Glauber dynamics of the hard-core gas on the cubic lattice

Every site of the cubic lattice (each site has 6 neighbours) has a particle (●) or none (○). A configuration's weight has a factor 0 per bond with both ends occupied and 1/5 per particle. At rate 1 each site is redrawn given the rest. Bound the generator's least nonzero decay rate Δ, for all large periodic systems whose sides are multiples of 6 cells.

All bounds and ranges are rounded outwards (lower limits down, upper ones up). The percentage width comes from the printed bounds.

Dobrushin's bound. A one-site difference between two coupled copies heals at rate 1. It spreads to a neighbour no faster than its influence, the total variation by which it changes that neighbour's law. So Δ ≥ 1 − Σ influence. Throughout, outside neighbours are treated as independent, even if shared or adjacent, which only adds cases. A site's law, as one neighbour (the partner) changes, with one row for each value of its odds:
other neighbours | odds ●:○ without the partner | P(●) if the partner is ●, ○ | influence
●●●●● | 0:1 | 0, 0 | 0
○○○○○ | 1:5 | 0, 1/6 | 1/6
Here 1 − (6·1/6) is 0, so it fails.

Pairs. Minus the generator is a sum H of projectors hₓ = 1 − (conditional average over site x), which commute unless adjacent, so H² ≥ H + Σ{h,h′} over bonds. Also {h,h′} ≥ −c(h + h′), with c the two sites' maximal correlation given the rest. The largest distinct values:
their odds without each other | joint weights | c²
1:5, 1:5 | [[0,1], [1,5]] | 1²/(1·6·1·6) = 1/36
So the largest c equals the largest influence, and this gains nothing on Dobrushin.

Clusters. A semidefinite program shares the products in H² among the bonds and the connected sets of k sites, so that each set's Σb{h,h′} + Σah is ≥ 0 for every boundary. Then Δ ≥ 1 − Σa, summed over the sets that contain a site.
k | shapes | boundary cases | Δ ≥ (each a constant) | Δ ≥ (each a depends on the neighbours) | unknowns in the latter | seconds
2 | 1 | 2 | none | none | 1 | 0.02
3 | 1 | 7 | 0.0843 | 0.0843 | 5 | 0.04
4 | 3 | 23 | 0.157 | 0.157 | 14 | 0.1
5 | 4 | 76 | 0.218 | 0.218 | 36 | 0.8
Without the positive products of non-neighbours, k = 5 gives 0.0433.

Upper bound. Δ ≤ ⟨H²⟩/⟨H⟩ for any test function. Take Σεₓuₓ, with u = 1, 0 on ●, ○ and ε alternating in sign. With dₓ = hₓuₓ, the ratio is 1 + 2Σ_bonds Re(ε*ε′)⟨dd′⟩/Σ_sites |ε|²⟨d²⟩. Each average lies between its extremes over all boundary conditions of a surrounding patch:
patch | ⟨d²⟩ | ⟨dd′⟩ | Δ ≤
12 sites (0.04 s) | 0.052 to 0.139 | 0.0042 to 0.0199 | 0.819
14 sites (0.06 s) | 0.052 to 0.139 | 0.0042 to 0.0199 | 0.819
20 sites (2 s) | 0.052 to 0.131 | 0.0042 to 0.0199 | 0.808
Per cell, the last is 1 + (−6·0.0042)/(0.131). So 0.218 ≤ Δ ≤ 0.808, a width of 73% of the upper bound.